Density-matrix bounds for carbon disulfide (CS₂) as the C–S1 bond stretches, (10e, 8o)

The model geometry is linear, with these bond lengths in Å: each C–S 1.56. From there C–S1 is set to r = 1.3, 1.56, 1.9, 2.3, 2.7, 3.1 and 3.9 Å, the pieces moving rigidly. At each point H is the Coulomb Hamiltonian of 10 electrons in the 8 natural orbitals of a ¹A₁ CASSCF/cc-pVDZ solution, with 14 inner orbitals (10 a₁, 2 b₁, 2 b₂) kept full. This finite model is defined by its integrals in double precision, and its lower bounds say nothing about the continuum.

Orbitals at 1.56 Å (C2v labels; main atomic weights):
1 (a₁): σ(C–S1); S1 3p 52%, C 2p 24%
2 (b₁), 3 (b₂): π(C–S); C 2p 44%, S2 3p 37%
4 (b₁), 5 (b₂): nonbonding π; S1 3p 59%, S2 3p 41%
6 (b₁), 7 (b₂): π*(C–S); C 2p 54%, S1 3p 23%
8 (a₁): σ*(C–S1); S1 3p 43%, C 2s 24%

E(r) is H's lowest singlet eigenvalue, in millihartree (mEh) from −832.922 hartree. The correlation energy will mean its depth below the restricted Hartree–Fock solution of H that is reached from Φ, the closed-shell determinant of these orbitals with most weight in that state. How do the lower bounds hold up along this path, and do MP2 or coupled cluster fall below them?

Energy bounds are rounded outwards (lower ones down, upper ones up), and MP2, CCSD and CCSD(T) energies towards E. The bounds' gaps, and the percentages that follow, come from the printed numbers.

⟨H⟩ is linear in the one- and two-electron density matrices (the moments), so its minimum under conditions that every state obeys is a lower bound, here certified in interval arithmetic. The minimizing moments are called the optimum. With annihilators a, occupations n = a†a and their total N, ⟨B†B⟩ ≥ 0 for any linear combination B of monomials aa (D), a†a† (Q) or a†a (G). For aaa (T1) or a†aa (T2), the three-electron terms cancel in ⟨B†B + BB†⟩ ≥ 0. The moments are spin-invariant, and obey the sum rules ⟨X(N − 10)⟩ = ⟨XS_z⟩ = 0 for X = 1 or a†a.

Full CI gives the trial state Ψ (¹A₁), which is numerically exact, so the gaps below are the lower bounds' own slack.
r | natural occupations | weight of Φ | correlation energy | E ≤
1.3 Å | 1.98 1.98 1.98 1.96 1.96 0.06 0.06 0.02 | 0.93 | 83.4 | 18.393
1.56 Å | 1.97 1.96 1.96 1.95 1.95 0.08 0.08 0.03 | 0.91 | 100 | −102.002
1.9 Å | 1.95 1.95 1.95 1.95 1.94 0.11 0.11 0.05 | 0.88 | 114 | −52.548
2.3 Å | 1.96 1.96 1.93 1.93 1.91 0.11 0.11 0.09 | 0.86 | 103 | 31.23
2.7 Å | 1.96 1.93 1.93 1.90 1.90 0.21 0.08 0.08 | 0.82 | 88.1 | 73.062
3.1 Å | 1.97 1.93 1.93 1.79 1.79 0.42 0.08 0.08 | 0.73 | 90.7 | 81.692
3.9 Å | 1.97 1.94 1.94 1.70 1.70 0.60 0.08 0.08 | 0.65 | 94.1 | 85.705

Lower bounds, with each gap as a share of the correlation energy:
r | DQ | DQG | DQG+T1 | DQG+T1+T2
1.3 Å | −285 (364%) | 11.48 (8.3%) | 14.34 (4.9%) | 18.074 (0.38%)
1.56 Å | −484 (382%) | −110.31 (8.3%) | −107.76 (5.8%) | −102.585 (0.58%)
1.9 Å | −581 (464%) | −65.21 (11%) | −61.45 (7.8%) | −54.049 (1.3%)
2.3 Å | −675 (686%) | 10.0 (21%) | 17.56 (13%) | 28.32 (2.8%)
2.7 Å | −789 (979%) | 51.8 (24%) | 62.26 (12%) | 71.135 (2.2%)
3.1 Å | −866 (1045%) | 69.00 (14%) | 76.37 (5.9%) | 80.576 (1.2%)
3.9 Å | −1012 (1167%) | 76.36 (9.9%) | 82.43 (3.5%) | 84.852 (0.91%)
mean seconds | 0.2 | 0.3 | 0.7 | 3.4

Next is the DQG optimum, uncertified. An eigenvalue is the least value of a condition's mean square over B with coefficients of norm 1 (– if above −10⁻⁵). At 2.7 Å, 3.1 Å and 3.9 Å another singlet is so close that the optimum may resemble a mixture of states.
r | DQG gap | largest difference from Ψ's occupations | T1 eigenvalue | T2 eigenvalue | gap closed by T1
1.3 Å | 6.913 | 0.0068 | −0.0053 | −0.0080 | 41%
1.56 Å | 8.308 | 0.012 | −0.0070 | −0.0097 | 31%
1.9 Å | 12.662 | 0.020 | −0.012 | −0.019 | 30%
2.3 Å | 21.23 | 0.065 | −0.020 | −0.033 | 36%
2.7 Å | 21.262 | 0.099 | −0.027 | −0.050 | 49%
3.1 Å | 12.692 | 0.049 | −0.021 | −0.034 | 58%
3.9 Å | 9.345 | 0.044 | −0.021 | −0.027 | 65%

At 1.56 Å, Ψ has the leading weights |22222000⟩ 0.908, |22211110⟩ 0.021, |21122110⟩ 0.011 (digits are occupations of that point's natural orbitals, in order). The DQG optimum violates T1, for example on orbitals 1 [σ(C–S1)], 2 [π(C–S)], 4 [nonbonding π] and 8 [σ*(C–S1)]. Take B₁ = a₈↑a₂↓a₁↑ and B₂ = a₈↑a₄↓a₁↑ (braces are anticommutators).
rounded mean of | Ψ | DQG
{B₁†, B₁} = n₁↑n₂↓n₈↑ + (1−n₁↑)(1−n₂↓)(1−n₈↑) = 1 − n₁↑ − n₂↓ − n₈↑ + n₁↑n₂↓ + n₁↑n₈↑ + n₂↓n₈↑ | 0.0013 | 0.0004
{B₂†, B₂} = n₁↑n₄↓n₈↑ + (1−n₁↑)(1−n₄↓)(1−n₈↑) | 0.0011 | 0.0003
{B₁†, B₂} = [n₁↑n₈↑ − (1−n₁↑)(1−n₈↑)]a†₂↓a₄↓ = −(1 − n₁↑ − n₈↑)a†₂↓a₄↓ | −0.0002 | −0.0022
In the last column the cross term's size exceeds the Cauchy–Schwarz limit √(0.0004×0.0003) = 0.0003. For B = B₁ + B₂, ⟨B†B + BB†⟩ = 0.0004 + 0.0003 − 2×0.0022 = −0.0037, against 0.0020 in Ψ. Alone, this 2×2 block gives E ≥ −110.22, closing 1.1% of the gap.

That optimum also violates T2, for example on orbitals 1 [σ(C–S1)], 6 [π*(C–S)] and 8 [σ*(C–S1)]. Take B₁ = a†₁↓a₈↑a₆↑ and B₂ = a†₆↓a₈↑a₁↑.
rounded mean of | Ψ | DQG
{B₁†, B₁} = (1−n₁↓)n₆↑n₈↑ + n₁↓(1−n₆↑)(1−n₈↑) = n₁↓ − n₁↓n₆↑ − n₁↓n₈↑ + n₆↑n₈↑ | 0.9419 | 0.9424
{B₂†, B₂} = n₁↑(1−n₆↓)n₈↑ + (1−n₁↑)n₆↓(1−n₈↑) | 0.0017 | 0.0005
{B₁†, B₂} = −[n₈↑ + (1−n₈↑)]a†₆↑a†₆↓a₁↓a₁↑ = −a†₆↑a†₆↓a₁↓a₁↑ | 0.0236 | 0.0508
In the last column the cross term's size exceeds the Cauchy–Schwarz limit √(0.9424×0.0005) = 0.0217. For B = B₁ − 12B₂, ⟨B†B + BB†⟩ = 0.9424 + 144×0.0005 − 24×0.0508 = −0.2048, against 0.6203 in Ψ. Alone, this 2×2 block gives E ≥ −110.24, closing 0.8% of the gap.

At 2.7 Å, where the DQG gap is largest in mEh, Ψ has the leading weights |22222000⟩ 0.822, |22202200⟩ 0.044, |22220200⟩ 0.044. The DQG optimum violates T1, for example on orbitals 1 [σ on C], 6 [S1 3pσ] and 8 [π*(C–S2)]. For B = a₈↑a₆↑a₁↑, {B†, B} = n₁↑n₆↑n₈↑ + (1−n₁↑)(1−n₆↑)(1−n₈↑) = 1 − n₁↑ − n₆↑ − n₈↑ + n₁↑n₆↑ + n₁↑n₈↑ + n₆↑n₈↑ has the mean 0.008 in Ψ, but −0.012 in that optimum. Alone, this inequality gains next to nothing.

That optimum also violates T2, for example on orbitals 1 [σ on C], 3 [π(C–S2)] and 6 [S1 3pσ]. For B = a†₃↓a₆↑a₁↑, {B†, B} = n₁↑(1−n₃↓)n₆↑ + (1−n₁↑)n₃↓(1−n₆↑) = n₃↓ − n₁↑n₃↓ + n₁↑n₆↑ − n₃↓n₆↑ has the mean 0.014 in Ψ, but −0.011 in that optimum. Alone, this inequality gains next to nothing.

At 3.9 Å, Ψ has the leading weights |22222000⟩ 0.647, |22220200⟩ 0.138, |22202200⟩ 0.138. The DQG optimum violates T2, for example on orbitals 3 [π(C–S2)], 6 [S1 3pσ] and 8 [π*(C–S2)]. For B = a†₆↓a₈↑a₃↑, {B†, B} = n₃↑(1−n₆↓)n₈↑ + (1−n₃↑)n₆↓(1−n₈↑) = n₆↓ − n₃↑n₆↓ + n₃↑n₈↑ − n₆↓n₈↑ has the mean 0.006 in Ψ, but −0.008 in that optimum. Alone, this inequality, the better of two tried, gives E ≥ 76.40, closing 0.4% of the gap.

MP2, CCSD (iterated from the CISD amplitudes) and CCSD(T) are floating-point values for the same H, on the restricted Hartree–Fock solution that Φ relaxes to.
r | HOMO–LUMO gap (hartree) | MP2 | CCSD | CCSD(T)
1.3 Å | 0.50 | 27.5 | 22.8 | 19.26
1.56 Å | 0.47 | −89.9 | −94.2 | −100.67
1.9 Å | 0.42 | −30.6 | −42.1 | −50.4
2.3 Å | 0.41 | 62.5 | 38.9 | 33.6
2.7 Å | 0.37 | 101.4 | 78.3 | 74.27
3.1 Å | 0.35 | 115.4 | 86.3 | 82.71
3.9 Å | 0.35 | 124.7 | 90.2 | 86.68
All the values shown lie above the upper bounds, and so above E.

One point's lower bound and another's upper bound enclose E(3.9 Å) − E(1.56 Å), which the trial energies put at 187.707.
conditions | at least | at most | width over that
DQG | 76.36 − (−102.002) = 178.362 | 85.705 − (−110.31) = 196.015 | 9.4%
DQG+T1 | 82.43 − (−102.002) = 184.432 | 85.705 − (−107.76) = 193.465 | 4.8%
DQG+T1+T2 | 84.852 − (−102.002) = 186.854 | 85.705 − (−102.585) = 188.29 | 0.77%
DQG proves that 1.56 Å is the lowest of these points in this orbital space, whereas DQ cannot rule out 1.3 Å, 1.9 Å, 2.3 Å, 2.7 Å, 3.1 Å or 3.9 Å.